BN¹¹⁺ at a bond length of 2.5, 5fδ state: a lower bound for an excited state, by cutting at its nodes

An electron moves around two fixed nuclei on the z axis: A, of charge 7, at z = −1.25, and B, of charge 5, at z = 1.25. Its distances are a from A and b from B. In atomic units, without the constant Coulomb energy between A and B,
  H = −∇²/2 + V, with V = −7/a − 5/b.
Use the prolate spheroidal coordinates λ = 2(a + b)/5 and μ = 2(a − b)/5, and let p = λ² − μ², so that λ ≥ 1, −1 ≤ μ ≤ 1 and V = 8μ/(5p) − 48λ/(5p). The eigenfunctions with angular momentum 2 about the axis can be taken to be (x + iy)² times a function of λ times a function of μ. E is the energy of the one with one node in λ and one node in μ, named here by its united-atom limit. Numerically, E ≈ −2.51361 (computed). The task is to prove E ≥ −2.52 without a basis set.

With the factor (x + iy)² taken out, 3.125p(H + 2.52) acts as the sum of
  L = −(λ² − 1)∂²/∂λ² − 6λ∂/∂λ + 7.875λ² − 30λ and
  M = −(1 − μ²)∂²/∂μ² + 6μ∂/∂μ + 5μ − 7.875μ².
Let F be L's eigenvalue with one node, and G be M's with one node. If −2.52 is replaced by a higher energy, F + G falls, because p > 0, and it vanishes at E. So the claim is that F + G ≥ 0. Numerically F ≈ −3.4195 and G ≈ 3.5061, so the two lower bounds can afford to lose 0.0866 between them.

To bound an eigenvalue with n nodes, cut the range at any n points. Vanishing there is n conditions, so by the min–max principle the eigenvalue is at least the lowest of the pieces' own lowest eigenvalues, for functions that vanish at the cuts. Nothing is lost if the cuts are at the true nodes. By Barta's inequality, a piece's lowest eigenvalue is at least the infimum of w = Lφ/φ, or Mφ/φ, for any smooth φ that is positive inside it. Take φ to be exp(−S) times a factor that vanishes at the cuts, with separate coefficients in S on each piece. Each round works on one variable, and first tries moving its cuts, if any are free to move. If there are none, or that wins back too little of the loss, it adds a term instead. The terms to try are drawn at random from a short list, with some constants sized from the computed mean of λ on its outermost piece. They are judged by the total over the pieces, since moving the cuts can share out a gain. Optimized values are only computed. The losses come from the printed numbers, as does the final percentage, which is rounded up.

A hydrogen-like 5f orbital with this energy has its radial node at r ≈ 1.78. At that distance from the axis in the midplane, λ = √(1 + 0.64r²), so first cut at λ = 1.7.
On 1 ≤ λ ≤ 1.7, with φ = (1.7 − λ) exp(−αλ),
  w = −α²(λ² − 1) + (6α − 30)λ + 7.875λ² − 2α(λ² − 1)/(1.7 − λ) + 6λ/(1.7 − λ).
The best choice is α ≈ 2.49, for which inf w ≈ 0.4.
On λ ≥ 1.7, with φ = (λ − 1.7) exp(−αλ),
  w = −α²(λ² − 1) + (6α − 30)λ + 7.875λ² + 2α(λ² − 1)/(λ − 1.7) − 6λ/(λ − 1.7).
The best choice is α ≈ 2.6985, for which inf w ≈ −19.4.

First cut μ at the node of the united atom's spherical harmonic, μ = 0.
On −1 ≤ μ ≤ 0, with φ = −μ exp(−αμ),
  w = 2α(1 − μ²)/μ + 6 − α²(1 − μ²) + (5 − 6α)μ − 7.875μ².
The best choice is α ≈ 0.000, for which inf w ≈ −6.9.
On 0 ≤ μ ≤ 1, with φ = μ exp(−αμ),
  w = 2α(1 − μ²)/μ + 6 − α²(1 − μ²) + (5 − 6α)μ − 7.875μ².
The best choice is α ≈ 0.000, for which inf w ≈ 3.1.

Round 1. The bounds lose 16 on F and 10 on G, so work on F. The lowest piece is λ ≥ 1.7. A piece's level rises as it shrinks, so adjust the cut numerically, towards equal bounds. Rounded, the new cut is at λ = 1.876, and inf w on the pieces is −3.99 and −3.98.

Round 2. The bounds lose 0.57 on F and 10 on G, so work on G. The lowest piece is −1 ≤ μ ≤ 0. A piece's level rises as it shrinks, so adjust the cut numerically, towards equal bounds. Rounded, the new cut is at μ = −0.2, and inf w on the pieces is −1.6 and −1.6.

Round 3. The bounds lose 0.57 on F and 5.1 on G, so work on G. An attempt to move the cut gains little. The piece whose bound is furthest below its own computed level is −0.2 ≤ μ ≤ 1, where the best S is about 0.625μ, for which w is 5.8, 5.8, 4.7, 2.2 and −0.2 at μ = −0.1, 0.1, 0.4, 0.7 and 0.9. Try another term in S:
  term | inf w on each piece
  μ³ | 2.07, 3.21
  μ⁴ | 1.82, 2.89
  ln(2 + μ) | 2.14, 3.85
  μ⁶ | 1.37, 2.12
  1/(2 − μ) | 2.35, 3.71
Keep 1/(2 − μ), which has the highest total, so that S = αμ + β/(2 − μ).

Round 4. The bounds lose 0.57 on F and 1.2 on G, so work on G. The lowest piece is −1 ≤ μ ≤ −0.2. A piece's level rises as it shrinks, so adjust the cut numerically, towards equal bounds. Rounded, the new cut is at μ = −0.25, and inf w on the pieces is 3.13 and 3.18.

Round 5. The bounds lose 0.57 on F and 0.38 on G, so work on F. An attempt to move the cut gains little. The piece whose bound is furthest below its own computed level is λ ≥ 1.876, where the best S is about 2.39λ, for which w is 1.91, −3.47, −3.12, 14.48 and 116.27 at λ = 2, 2.4, 3.3, 5.5 and 10. Try another term in S:
  term | inf w on each piece
  1/(1 + λ) | −3.670, −3.190
  λ³ | −3.761, −3.984
  1/λ | −3.735, −3.340
On the unbounded piece, λ² or λ³ would send w to −∞, so neither is ever used there, and the last entry in such a row is just the old bound.
Keep 1/(1 + λ), which has the highest total, so that S = αλ + β/(1 + λ).

Round 6. The bounds lose 0.25 on F and 0.38 on G, so work on G. An attempt to move the cut gains little. The piece whose bound is furthest below its own computed level is −0.25 ≤ μ ≤ 1, where the best S is about 1.314μ − 2.6/(2 − μ), for which w is 4.40, 4.04, 3.35, 3.21 and 6.17 at μ = −0.2, 0.1, 0.4, 0.6 and 0.9. Try another term in S:
  term | inf w on each piece
  ln(2 + μ) | 3.17, 3.61
  ln(2 − μ) | 3.17, 3.60
  μ³ | 3.17, 3.47
Keep ln(2 + μ), which has the highest total, so that S = αμ + β/(2 − μ) + γ ln(2 + μ).

Round 7. The bounds lose 0.25 on F and 0.34 on G, so work on G. The lowest piece is −1 ≤ μ ≤ −0.25. A piece's level rises as it shrinks, so adjust the cut numerically, towards equal bounds. Rounded, the new cut is at μ = −0.2672, and inf w on the pieces is 3.471 and 3.472.

Round 8. The bounds lose 0.25 on F and 0.035 on G, so work on F. The lowest piece is 1 ≤ λ ≤ 1.876. A piece's level rises as it shrinks, so adjust the cut numerically, towards equal bounds. Rounded, the new cut is at λ = 1.866, and inf w on the pieces is −3.469 and −3.469.

Round 9. The bounds lose 0.050 on F and 0.035 on G, so work on F. An attempt to move the cut gains little. The piece whose bound is furthest below its own computed level is λ ≥ 1.866, where the best S is about 2.60611λ + 2.88/(1 + λ), for which w is −3.279, −3.392, −3.398, 0.955 and 36.908 at λ = 1.9, 2.4, 3.3, 5.5 and 9.9. Try another term in S:
  term | inf w on each piece
  1/λ | −3.455, −3.392
  ln(1 + λ) | −3.453, −3.381
  ln(3 + λ) | −3.453, −3.389
  1/(3 + λ) | −3.453, −3.383
  ln(λ) | −3.455, −3.422
Keep ln(1 + λ), which has the highest total, so that S = αλ + β/(1 + λ) + γ ln(1 + λ).

The bounds are now about −3.4532 and 3.4709, whose sum is safely positive. So it is enough to prove F ≥ −3.46 and G ≥ 3.46. On each piece, try subsets of the terms, and keep the fewest that leave room for rounding. Round their coefficients one at a time, optimizing the rest again. With these rounded coefficients, each piece's inequality is one for a polynomial on an interval, and is proved by Bernstein subdivision:
  1 ≤ λ ≤ 1.866: φ = (1.866 − λ) exp(−S) with S = 2.742λ + 1.14/(1 + λ) − ln(1 + λ) gives w ≥ −3.46
  λ ≥ 1.866: φ = (λ − 1.866) exp(−S) with S = 2.763λ + 1.3/(1 + λ) − ln(1 + λ) gives w ≥ −3.46
  −1 ≤ μ ≤ −0.2672: φ = (−0.2672 − μ) exp(−S) with S = 1.59μ − 4.7/(2 − μ) + 0.3 ln(2 + μ) gives w ≥ 3.46
  −0.2672 ≤ μ ≤ 1: φ = (0.2672 + μ) exp(−S) with S = −0.904μ − 0.7/(2 − μ) + 3.5 ln(2 + μ) gives w ≥ 3.46
Hence F + G ≥ 0, and E ≥ −2.52, which is within 0.26% of the computed E.